Bottom of the lowest band, from local energies, in a face-centred cubic lattice with space group F4̄3m

A particle in the infinite continuum has H = −∇² + V, where

V = −4 C₁ + 1.5 C₂
C₁ = cos x cos y cos z
C₂ = sin 2x sin 2y sin 2z

Lengths are in units of a/2π and energies of (2πħ/a)²/2m, for a cube of side a. Reciprocal vectors G = (h, j, l) have integer entries that are all even or all odd, and |G|² = h² + j² + l². Bound the least energy E₀, which is measured from V's mean. “+ cyclic” adds the two images, under x → y → z → x, of all the terms before it in its sum.

Bounds are rounded outwards (lower ones down, upper ones up). Percentages come from the printed numbers.

Term by term V ≥ −(4×1 + 1.5×1) = −5.5, and subdividing the cell proves V ≥ v = −4.01. To improve on E₀ ≥ −4.01, write H = (∇ + ∇S)†·(∇ + ∇S) + ε, with S real and periodic. Here ε = V + ∇²S − |∇S|² is the local energy of exp(−S). The first term is nonnegative and annihilates exp(−S), so min ε ≤ E₀ ≤ max ε (Barta).

Build S from C₁ and C₂. Each symmetrized wave C below has −∇²C = tC, so its coefficient in ∇Cᵢ·∇Cⱼ is that in CᵢCⱼ times (tᵢ + tⱼ − t)/2.

wave | t | size at most
C₁ | 3 | 1
C₂ | 12 | 1
C₃ = sin x sin y sin z | 3 | 1
C₄ = cos 2x + cos 2y + cos 2z | 4 | 3
C₅ = cos(2x + 2y) + cos(2x − 2y) + cyclic | 8 | 6
C₆ = sin 3x sin y sin z + cyclic | 11 | 3
C₇ = cos 2x cos 2y cos 2z | 12 | 1
C₈ = cos 4x + cos 4y + cos 4z | 16 | 3
C₉ = sin 3x sin 3y sin z + cyclic | 19 | 3
C₁₀ = sin 3x sin 3y sin 3z | 27 | 1
C₁₁ = cos(4x + 4y) + cos(4x − 4y) + cyclic | 32 | 6
C₁₂ = cos 4x cos 4y cos 4z | 48 | 1

C₁² = 1/8 + (1/8) C₄ + (1/16) C₅ + (1/8) C₇, so |∇C₁|² = 3/8 + (1/8) C₄ − (1/16) C₅ − (3/8) C₇
C₁C₂ = (1/8) C₃ + (1/8) C₆ + (1/8) C₉ + (1/8) C₁₀, so ∇C₁·∇C₂ = (3/4) C₃ + (1/4) C₆ − (1/4) C₉ − (3/4) C₁₀
C₂² = 1/8 − (1/8) C₈ + (1/16) C₁₁ − (1/8) C₁₂, so |∇C₂|² = 3/2 − (1/2) C₈ − (1/4) C₁₁ + (3/2) C₁₂

For S = s₁C₁ + s₂C₂, ε has mean −0.375 s₁² − 1.5 s₂², and its terms include C₁ times −4 − 3 s₁ and C₂ times 1.5 − 12 s₂.

The coefficients −4/3 and 0.125 would make ∇²S cancel V. Tuned for a term-by-term estimate, S = −0.75 C₁ + 0.12 C₂ gives
ε = −0.2325375 − 1.75 C₁ + 0.06 C₂ + 0.135 C₃ − 0.0703125 C₄ + 0.03515625 C₅ + 0.045 C₆ + 0.2109375 C₇ + 0.0072 C₈ − 0.045 C₉ − 0.135 C₁₀ + 0.0036 C₁₁ − 0.0216 C₁₂.
The waves add up to at most 3.0477 in size, so E₀ ≥ −3.281.

Tuned for the true minimum, S = −C₁ + 0.1 C₂ gives
ε = −0.39 − C₁ + 0.3 C₂ + 0.15 C₃ − 0.125 C₄ + 0.0625 C₅ + 0.05 C₆ + 0.375 C₇ + 0.005 C₈ − 0.05 C₉ − 0.15 C₁₀ + 0.0025 C₁₁ − 0.015 C₁₂.
Subdivision proves −1.251 ≤ ε ≤ 1.01 everywhere.

Since min ε is concave in S, it can be maximized numerically, and then proved by subdivision. The listed waves join S in order of their terms' sizes in the last ε above. The shortfall is measured from the upper end of −0.72814 ≤ E₀ ≤ −0.72813, which Ritz's method and a Schur complement give in 767 fully symmetric functions (the ground state is positive, so it has that symmetry).

waves in S | rounded coefficients of C₁, C₂ | E₀ ≥ | relative shortfall | time
C₁ and C₂ | −1.00, 0.10 | −1.251 | 72% | 0.2 s
+ C₄, C₅ | −1.2, 0.11 | −1.053 | 45% | 0.8 s
+ C₃, C₆, C₇ | −1.2, 0.09 | −0.931 | 28% | 3.3 s
+ C₈, C₉, C₁₀, C₁₁, C₁₂ | −1.2, 0.12 | −0.840 | 15% | 0.6 s
+ 12 more from the previous row's ε | −1.2, 0.14 | −0.805 | 11% | 0.9 s

Second-order perturbation theory gives −4²×(1/8)/3 − 1.5²×(1/8)/12 ≈ −0.6901, which is provably too high, by about 5.2% of |E₀|.

Scale V by λ, and compare the first row's bound and relative shortfall with those of the Schur complement on the 9 functions of least t, which lowers λV among the rest to a floor proved afresh for each λ. Barta's bounds use the unrounded coefficients.

λ | E₀ at most | floor of λV | rounded coefficients in S | Barta | Schur
0.25 | −0.04338942 | −1.01 | −0.32, 0.030 | −0.1065 (145%) | −0.04338991 (0.0011%)
1 | −0.72813 | −4.01 | −1.00, 0.10 | −1.251 (72%) | −0.72860 (0.065%)
4 | −8.28 | −16.1 | −2.4, 0.28 | −9.12 (10%) | −8.49 (2.5%)
16 | −48.01 | −64.1 | −5.3, 0.64 | −48.70 (1.4%) | −60.6 (26%)

Barta's bound is the higher only at λ = 16.